Ground state of 6 particles with the Coulomb repulsion 1/r on a ring torus

6 identical classical particles lie on the torus (ρ − 3)² + z² = 1 (ρ is the distance from the z axis). Each of the 15 pairs adds v = 1/r, with r the straight-line distance. Enclose the lowest energy E₀ over all configurations.

Bounds are rounded outwards (lower ones down, upper ones up). Gaps come from the printed bounds.

The tangent in r² at r = 6.2 gives v ≥ 0.24193 − 0.002098r² (rounded outwards). All points lie in a ball of squared radius 16, so Σ_pairs r² ≤ 576, and E₀ ≥ 2.420. A regular 6-gon at ρ = 4 has the distances 4, 6.928, 8. Unrounded, they give v = 0.2500000, 0.1443376, 0.1250000, so E₀ ≤ 2.741026.

The best of 600 numerical descents (point group D6h), with its particles grouped by place on the meridian, and with distances and energies from the unrounded positions:
particles | ρ | z | azimuths φ (°) | nearest r | Σv within
6 | 4 | 0 | 0 60 120 180 240 300 | 4 | 2.7410254
The total, verified and rounded up, gives E₀ ≤ 2.741026.

Let K(x, x′) = Σ_m K_m(s, s′) cos m(φ − φ′), s being the place on the meridian. If each K_m is a positive semidefinite form in a few functions of s, then Σ_ij K, with i = j included, is a sum of squares. Subtracting it and sharing the one-body terms among the pairs gives E₀ ≥ 15 min [v − 2K(x, x′) + W(x) + W(x′)] with W = −K(x, x)/5. With functions adapted to the trial configuration above, a semidefinite program picks K at sampled positions, and the minimum is then bounded rigorously on small cells that cover all positions. Its dual, the relaxed optimum, is a pair distribution that no configuration need have. The table gives its (uncertified) particle count and mean z. Gaps are relative to 6a|v′(a)| = 1.50, with a = 4.00 the median nearest distance.
functions for m = 0, 1, … | relaxed optimum | lower bound | gap | seconds
2 1 1 | 6 at ≈0 | 2.634 | 7.1% | 6.3
4 1 1 1 | 6 at −0.01 | 2.7173 | 1.6% | 8.0
4 3 3 1 1 | 6 at ≈0 | 2.740963 | 0.0042% | 7.6

A harmonic costs nothing on a thin ring where its own sum vanishes. On the trial's largest row, the unrounded angles give Σ_ij cos m(φ − φ′) = 0 for m = 1 to 4. Most of the best kernel's gap of 6.3×10⁻⁵ is lost in passing from sampled positions to whole cells.

In all, 2.740963 ≤ E₀ ≤ 2.741026, a gap of 0.0042% against the tangent's 21%.